The magnetization curve of the spin-(½, ½, 1, ½, ½) Heisenberg chain of linked pentagons

Each cell n ∈ ℤ has spins aₙ, bₙ, cₙ, dₙ and fₙ of lengths ½, ½, 1, ½ and ½ (ħ = 1), and

H = H₀ − h Sᶻ_total, with H₀ = Σₙ [aₙ·bₙ + bₙ·dₙ + dₙ·fₙ + aₙ·cₙ + cₙ·fₙ + fₙ·aₙ₊₁].

Bound M, the ground state's Sᶻ per cell, for h ≥ 0.

Bounds on energies, M and h are rounded outwards (lower ones down, upper ones up). Widths come from the printed bounds.

Let e(h) be the ground-state energy per cell. At h = 2.5, the translates of

K = a₂·b₂ + b₂·d₂ + d₂·f₂ + a₂·c₂ + c₂·f₂ + 0.5 f₁·a₂ + 0.5 f₂·a₃ − 2.25 aᶻ₂ − 0.25 aᶻ₃ − 2.5 bᶻ₂ − 2.5 cᶻ₂ − 2.5 dᶻ₂ − 0.25 fᶻ₁ − 2.25 fᶻ₂

add up to H. The lowest sectors of K begin at −5.473 for total Sᶻ = 1 (41 states), −5.937 for 2 (22), −5.837 for 3 (7) and −5.5 for 4 (1). So e(2.5) ≥ −5.937.

Below, L ≤ e comes in the same way from clusters of up to nine spins, with the best added operator that cancels between translates. These are separate certificates, which are not printed, and L(2.5) = −5.899 improves on the bound from K. A matrix-product state with ⟨H₀⟩ ≤ ε and magnetization m (both rounded safely) gives e ≤ U = ε − hm, rounded up. Reversing all spins shows that M ≥ 0 for h > 0. A ground state at h is a trial state at h′, so (h′ − h)M ≤ U(h) − L(h′), and the best h′ on each side gives the last column. A cluster certificate proves M = 3 for h > 3.079.

h | ε | m | U | L | proved M
0 | −2.9211 | 0 | −2.9211 | −2.94 | within ±0.056
0.25 | −2.9211 | 0 | −2.9211 | −2.941 | 0 to 0.12
0.5 | −2.9211 | 0 | −2.9211 | −2.949 | 0 to 0.65
0.75 | −2.3259 | 1 | −3.0759 | −3.0823 | 0.50 to 1.03
1 | −2.3259 | 1 | −3.3259 | −3.3324 | 0.97 to 1.23
1.25 | −1.935 | 1.3296 | −3.597 | −3.631 | 1.05 to 1.64
1.5 | −1.5833 | 1.5879 | −3.9651 | −4.007 | 1.33 to 1.84
1.75 | −1.2334 | 1.8026 | −4.3879 | −4.425 | 1.52 to 2.02
2 | −0.8757 | 2 | −4.8757 | −4.899 | 1.80 to 2.05
2.25 | −0.8757 | 2 | −5.3757 | −5.399 | 1.90 to 2.10
2.5 | −0.8757 | 2 | −5.8757 | −5.899 | 1.95 to 2.21
2.75 | −0.0971 | 2.2935 | −6.4042 | −6.426 | 2.02 to 2.55
3 | 0.9345 | 2.6509 | −7.0182 | −7.04 | 2.36 to 2.93
3.25 | 2 | 3 | −7.75 | −7.75 | 3

The trial energy −2.9211 exceeds L(0.5) by at most 0.0279, so M ≤ 0.0279/(0.5 − h) below 0.5. For 0 < h ≤ 0.375, this keeps M within 0 to 0.23. The trial state at h = 0 has, averaged over n, ⟨aₙ·bₙ⟩ = −0.082, ⟨bₙ·dₙ⟩ = −0.724, ⟨dₙ·fₙ⟩ = −0.082, ⟨aₙ·cₙ⟩ = −0.921, ⟨cₙ·fₙ⟩ = −0.921 and ⟨fₙ·aₙ₊₁⟩ = −0.193.

The trial energy −2.3259 − h exceeds L(0.75) by at most 0.0064 and L(1) by at most 0.0065, so 1 − 0.0064/(h − 0.75) ≤ M ≤ 1 + 0.0065/(1 − h) in between. For 0.8125 ≤ h ≤ 0.9375, this keeps M within 0.89 to 1.11, where 1 is 1/3 of saturation. The trial state at h = 0.75 has, averaged over n, ⟨aᶻₙ⟩ = −0.142, ⟨bᶻₙ⟩ = 0.309, ⟨cᶻₙ⟩ = 0.666, ⟨dᶻₙ⟩ = 0.309, ⟨fᶻₙ⟩ = −0.142, ⟨aₙ·bₙ⟩ = −0.482, ⟨bₙ·dₙ⟩ = 0.080, ⟨dₙ·fₙ⟩ = −0.482, ⟨aₙ·cₙ⟩ = −0.654, ⟨cₙ·fₙ⟩ = −0.654 and ⟨fₙ·aₙ₊₁⟩ = −0.134.

The trial states stay at m ≈ 2 (2/3 of saturation) from h = 2 to 2.5, but with U − L up to 0.0233 there, M is held only loosely. The trial state at h = 2 has, averaged over n, ⟨aᶻₙ⟩ = 0.083, ⟨bᶻₙ⟩ = 0.469, ⟨cᶻₙ⟩ = 0.896, ⟨dᶻₙ⟩ = 0.469, ⟨fᶻₙ⟩ = 0.083, ⟨aₙ·bₙ⟩ = −0.086, ⟨bₙ·dₙ⟩ = 0.213, ⟨dₙ·fₙ⟩ = −0.086, ⟨aₙ·cₙ⟩ = −0.175, ⟨cₙ·fₙ⟩ = −0.175 and ⟨fₙ·aₙ₊₁⟩ = −0.567.

At h = 2.25, the rows 2 and 2.5 give (−4.899 + 5.3757)/0.25 ≤ M ≤ (−5.3757 + 5.899)/0.25. That interval depends on the cluster (a run of sites in the order a₁, b₁, c₁, d₁, f₁, a₂, …) as follows. The row f₁…a₃ beats the −5.937 of K on the same cluster, because K has only simple weights and no other added operator.

best of up to three clusters of each length, by the sum of both L | L(2) | L(2.5) | M(2.25) | width, as a part of saturation | time
a₁…a₂ | −5.058 | −5.936 | 1.27 to 2.25 | 33% | 0.2 s
f₁…a₃ | −4.975 | −5.917 | 1.60 to 2.17 | 19% | 0.3 s
a₁…c₂ | −4.912 | −5.908 | 1.85 to 2.13 | 9.3% | 2 s
first table (up to 9 spins) | −4.899 | −5.899 | 1.90 to 2.10 | 6.7% | 7 s

The rounded table can't prove an exactly flat plateau, but it limits how wide one can be. A state of magnetization M has ⟨H₀⟩ ≥ L + hM for every row of the first table. To be a ground state it must lie at or below every trial energy, which is possible only between the fields listed here for chosen values of M.

M | ⟨H₀⟩ ≥ | lowest h | highest h
0 | −2.94 | 0 | (−2.3259 + 2.94)/1 ≤ 0.62
1 | −2.3323 | (−2.3323 + 2.9211)/1 ≥ 0.58 | (−1.935 + 2.3323)/(1.3296 − 1) ≤ 1.21
2 | −0.899 | (−0.899 + 1.2334)/(2 − 1.8026) ≥ 1.69 | (−0.0971 + 0.899)/(2.2935 − 2) ≤ 2.74